Lower bounds from spin-reflection positivity for a complete bipartite graph of 2 and 5 sites in the attractive Hubbard model

The seven sites have one orbital each, and the 10 bonds are 2–3, 1–3, 1–4, 1–5, 1–6, 1–7, 2–4, 2–5, 2–6 and 2–7. The Hamiltonian is H = −t Σ hᵢⱼ + U Σ nᵢ↑nᵢ↓, where hᵢⱼ = Σσ (c†ᵢσ cⱼσ + h.c.) hops along a bond. Here t = 1 and U = −3, so energies are in units of t.

E(N) is the lowest energy of this finite lattice model with N electrons. We certify E(4) and its even neighbours.

Bounds are rounded outwards (lower ones down, upper ones up), unless marked ≈. Differences and percentages come from the printed numbers.

Every multiplet of 4 electrons has a state with two of each spin. Its amplitudes form a 21×21 matrix W, indexed by the up and down occupations a and b. H acts as L(W) = TW + WT + D∘W, where T is the one-body operator for two spinless fermions, ∘ multiplies entries and D(a, b) = −3a·b. So D is minus a Gram matrix.

Replacing a Hermitian W by |W| can't raise that term and changes no other, so some lowest state has W₀ ⪰ 0 (Lieb). If W ≻ 0 and L(W) ⪰ eW, then E(4) tr(W₀W) = tr(W₀L(W)) ≥ e tr(W₀W). This matrix form of Barta's bound needs only 21×21 factorizations for 441 amplitudes. The one-electron levels are ±3.162 and 0 (five times). W = 1 has L(W) = 2T − 6, so the lowest two give e ≈ 2×(−3.162) − 6 = −12.324. The best determinant found gives −10.19649 and a converged Lanczos vector −10.32973. Errors below are measured from the latter, as shares of the correlation energy between the two, 0.13324.

The matrix exp(−βT) is a number-projected BCS state, and multiplying its entries by exp(−gD), a Gutzwiller factor, keeps it positive. With tr W² = 1 and δ = 10⁻⁷ added to the diagonal, the largest e and the Rayleigh quotient bracket E(4) (a dash is below −100):

β | g = 0 | g = 0.05 | g = 0.1 | g = 0.2 | g = 0.3
0.3 | [−10.86, −9.66] | [−10.89, −9.42] | [−11.02, −9.1] | [−11.31, −8.5] | [−11.6, −8.0]
0.5 | [−20.0, −10.15] | [−11.15, −10.10] | [−10.70, −9.95] | [−11.05, −9.46] | [−11.4, −8.8]
0.7 | [−60, −10.13] | [−15.1, −10.22] | [−10.61, −10.19] | [−10.95, −9.87] | [−11.4, −9.3]
1.5 | [–, −9.88] | [−22, −10.09] | [−13.4, −10.21] | [−10.90, −10.14] | [−11.5, −9.73]
3 | [–, −9.84] | [−25, −10.07] | [−14.6, −10.20] | [−10.90, −10.15] | [−11.5, −9.76]
10 | [–, −9.84] | [−25, −10.07] | [−14.6, −10.20] | [−10.90, −10.15] | [−11.5, −9.76]

The best lower bound here, at β = 0.7 and g = 0.1, errs by 210%, and the best upper bound, at β = 0.7 and g = 0.05, by 82%. The latter state's own lower bound is worse than that of W = 1. Lanczos vectors grown from W = 1 needn't be positive, so δ is tuned for their lower bounds.

steps | least eigenvalue of W | δ | E(4) ≥ | error | E(4) ≤ | error
4 | 0.03 | 0.01 | −10.53 | 150% | −10.242 | 66%

After 8 Lanczos steps, W's eigenvalues begin 0.884, 0.217, 0.217, 0.217 and 0.217. With δ = 10⁻⁷ it proves −10.32974 ≤ E(4) ≤ −10.32973, in <0.01 s. Other sectors go the same way.

N | size of W | free electrons | E(N) ≥ | E(N) ≤ | E(N) − E(N − 2)
2 | 7 | −6.324 | −7.0901 | −7.0900 | –
4 | 21 | −6.324 | −10.3298 | −10.3297 | [−3.2398, −3.2396]
6 | 35 | −6.324 | −13.3298 | −13.3297 | [−3.0001, −2.9999]
8 | 35 | −6.324 | −16.3298 | −16.3297 | [−3.0001, −2.9999]

So at N = 4 the next pair costs 0.2395 to 0.2399 more than the last, against 0.000 for free electrons.